Weighted clusters for the transverse-field Ising antiferromagnet on the frustrated bilayer breathing kagome lattice, J = (1, 1, 0.6, 0.3, 0.5), h = 1.5

Spins 1/2 with Pauli matrices X, Y, Z sit on the infinite frustrated bilayer breathing kagome lattice. Its 2D cell has six sites (A1 to A6), and A4(0,−1) is A4 shifted by (0,−1) cells. Each cell's 27 bonds form five symmetry classes:
class 1, J₁ = 1: A1–A4, A1–A5, A2–A3, A2–A6, A3–A6, A4–A5 (in a layer, making triangles)
class 2, J₂ = 1: A1–A4(0,−1), A1–A5(1,−1), A2–A3(0,−1), A2–A6(1,−1), A3–A6(1,0), A4–A5(1,0) (in a layer, making triangles)
class 3, J₃ = 0.6: A1–A2, A3–A4, A5–A6 (rungs, making dimers)
class 4, J₄ = 0.3: A1–A3, A1–A6, A2–A4, A2–A5, A3–A5, A4–A6 (diagonals between the layers, making hexagons)
class 5, J₅ = 0.5: A1–A3(0,−1), A1–A6(1,−1), A2–A4(0,−1), A2–A5(1,−1), A3–A5(1,0), A4–A6(1,0) (diagonals between the layers, making hexagons)
H = Σ J ZᵢZⱼ − h Σ Xᵢ counts each bond once, with h = 1.5. Bound the ground-state energy per site, e.

Bounds are rounded outwards (lower ones down, upper ones up). Unless stated otherwise, gaps and percentages come from the printed numbers.

Let z₁, z₂, z₃, z₄, z₅ be the means of ⟨ZZ⟩ over each class and x that of ⟨X⟩ over the sites. Then e = z₁ + z₂ + 0.3 z₃ + 0.3 z₄ + 0.5 z₅ − 1.5 x. A site's X term anticommutes with its half of its bonds, of norm 3.1. Their squares add, so e ≥ −√(1.5² + 3.1²) ≥ −3.4439.

Any state bounds e from above. These repeat a unit along the given cell vectors, perhaps with commuting or disjoint gates on top, so that interval arithmetic can evaluate them on the infinite lattice.
optimized unit | repeated by | e ≤
six unentangled spins | (1,0) (0,1) | −1.5742
six spins with 27 commuting gates exp(−iθSᶻSᶻ), one a bond, in local axes | (1,0) (0,1) | −1.7384
one 16-site and one 2-site cluster | (1,1) (1,−2) | −1.6756
one 12-site cluster joined by four 3-site gates | (1,0) (1,−2) | −1.7492

For Anderson's cluster bound, spread one cell's total couplings, 6 for z₁, 6 for z₂, 1.8 for z₃, 1.8 for z₄, 3 for z₅ and −9 for x, over the matching terms in a cluster, to make an operator W. Averaged over its symmetry copies, ⟨W⟩ = 6e in the ground state, so e ≥ λ/6 for its lowest eigenvalue λ. The weights can be tuned, and other terms added with weights that cancel over equivalent places, since neither changes that average. These are five of 38 clusters tried with tuned weights, each the best trade-off of bound and simplicity in its size range, except III, picked as a weaker contrast:
I, A1 with five of its nine neighbours: A1, A2, A4(0,−1), A5(1,−1), A4, A5
II, A1 with seven of its nine neighbours: A1, A2, A4(0,−1), A5(1,−1), A3(0,−1), A6(1,−1), A4, A5
III, a tetrahedron with four of its ten neighbours: A1, A2, A3(0,−1), A4(0,−1), A5, A6, A5(0,−1), A6(0,−1)
IV, a tetrahedron with two of its ten neighbours and four further sites: A1, A2, A3, A4, A5, A6, A3(−1,0), A4(−1,0), A1(−1,1), A2(−1,1)
V, a tetrahedron with eight of its 14 neighbours: A1, A2, A3(0,−1), A5(1,−1), A4(0,−1), A6(1,−1), A3, A5, A4, A6, A1(0,−1), A2(1,−1)

The table has certified lower bounds on e, with the number of free weights in brackets. The gap is from a row's best bound to the best trial state's energy, relative to that energy's magnitude, 1.7492.
cluster | sites | bonds by class | equal weights | tuned weights | added pair terms | added three-site terms | gap | seconds
I | 6 | 3+3+1+2+2 | −1.9441 | −1.9248 (5) | −1.8939 (9) | −1.8921 (13) | 8.2% | 0.2
II | 8 | 3+6+3+2+6 | −1.9097 | −1.8475 (11) | −1.8205 (25) | −1.8188 (88) | 4.0% | 5
III | 8 | 4+2+4+4+2 | −2.8240 | −2.7294 (2) | −2.7289 (4) | −2.7288 (11) | 56% | 0.4
IV | 10 | 6+6+5+6+6 | −1.8638 | −1.8140 (8) | −1.7950 (20) | −1.7941 (66) | 2.6% | 8
V | 12 | 8+6+5+8+6 | −1.9105 | −1.8109 (19) | −1.7943 (71) | not run | 2.6% | 50
On IV, tuned weights close 43% of the gap from −1.8638, added pair terms 17% and added three-site terms 0.79%. The 6 sites of I beat the 8 of III by 0.8367.

Number the sites of IV from 1 to 10. Each row's terms share its weight evenly.
for | terms | equal weight | mean in a ground state of that W | tuned weight
z₁ | 1–4, 2–3 | 2 | −0.206 | 1.3
z₁ | 1–5, 2–6, 3–6, 4–5 | 4 | −0.282 | 4.7
z₂ | 5–8, 5–9, 6–7, 6–10 | 4 | −0.284 | 4.7
z₂ | 7–10, 8–9 | 2 | −0.192 | 1.3
z₃ | 1–2, 3–4 | 0.72 | −0.020 | 0.5
z₃ | 5–6 | 0.36 | 0.299 | 0.6
z₃ | 7–8, 9–10 | 0.72 | 0.091 | 0.7
z₄ | 1–3, 2–4 | 0.6 | 0.043 | 0.5
z₄ | 1–6, 2–5, 3–5, 4–6 | 1.2 | −0.133 | 1.3
z₅ | 5–7, 5–10, 6–8, 6–9 | 2 | −0.170 | 2.2
z₅ | 7–9, 8–10 | 1 | −0.047 | 0.8
x | 1, 2, 3, 4 | −3.6 | 0.892 | −1.1
x | 5, 6 | −1.8 | 0.753 | −6.7
x | 7, 8, 9, 10 | −3.6 | 0.887 | −1.2
Equal weights let x be 0.753 on site 5 but 0.892 on the equivalent site 1. Tuning gives these two terms the weights −3.4 and −0.28, and both means become 0.865 in a mixture of the tuned W's lowest states. With these rounded weights, interval Cholesky factorization proves W ≥ −10.8889, so e ≥ −1.8149. The table's −1.8140 comes from a separate certificate, with the weights tuned to seven decimals.

That optimum still tells apart operators that the lattice makes equivalent. Added terms equalize the sets (a) and (b) in turn, each the best of up to four tried, using two of the twelve further free weights.
set | added terms | mean just before its turn | weight
(a) | Y₆Y₇, Y₅Y₈, Y₅Y₉, Y₆Y₁₀ | 0.212 | −0.52
(a) | Y₈Y₉, Y₇Y₁₀ | 0.363 | 0.52
(b) | Y₁Y₄, Y₂Y₃ | 0.349 | 0.49
(b) | Y₁Y₅, Y₂Y₆, Y₃Y₆, Y₄Y₅ | 0.248 | −0.49
The 14 earlier weights are now 1.55, 4.45, 4.38, 1.62, 0.47, 0.61, 0.72, 0.47, 1.33, 2.27, 0.73, −1.16, −6.57, −1.27. With this rounding, W ≥ −10.7800, so e ≥ −1.7967, a gain of 0.0182. With unrounded weights, the two steps bring 90% and 10% of the gain. The table's −1.7950 comes from a separate certificate, with all 20 free weights tuned to seven decimals.

The best lower bound is the table's entry for IV with added three-site terms, whose certificate isn't printed. So −1.7941 ≤ e ≤ −1.7492, which is 0.1750 to 0.2199 below the unentangled state's −1.5742.
uncertified mean | optimum of cluster IV | best trial state | difference × coefficient in e
z₁ | −0.2284 | −0.1944 | 0.0340
z₂ | −0.2225 | −0.1803 | 0.0422
z₃ | 0.0713 | −0.0184 | −0.0269
z₄ | −0.0751 | −0.0064 | 0.0206
z₅ | −0.0829 | −0.0484 | 0.0173
x | 0.8671 | 0.8953 | −0.0423
The last column adds up to 0.0449, which is cluster IV's gap.

Retuning cluster IV, without added terms, at other values of h gives these bounds, beside some of its uncertified means:
h | e ≥ | x
0 | −0.8334 | 0.00
0.5 | −1.0354 | 0.64
1 | −1.3981 | 0.79
2 | −2.2577 | 0.91
2.5 | −2.7176 | 0.93
3.5 | −3.6649 | 0.96
Used as a trial state at another h, the original ground state has energy e + (−x)(h − 1.5), which can't be below that row's bound. Since e ≤ −1.7492, h = 3.5 gives x ≤ (−3.6649 + 1.7492)/(−2) ≤ 0.958 and h = 0.5 gives x ≥ (−1.0354 + 1.7492)/1 ≥ 0.713.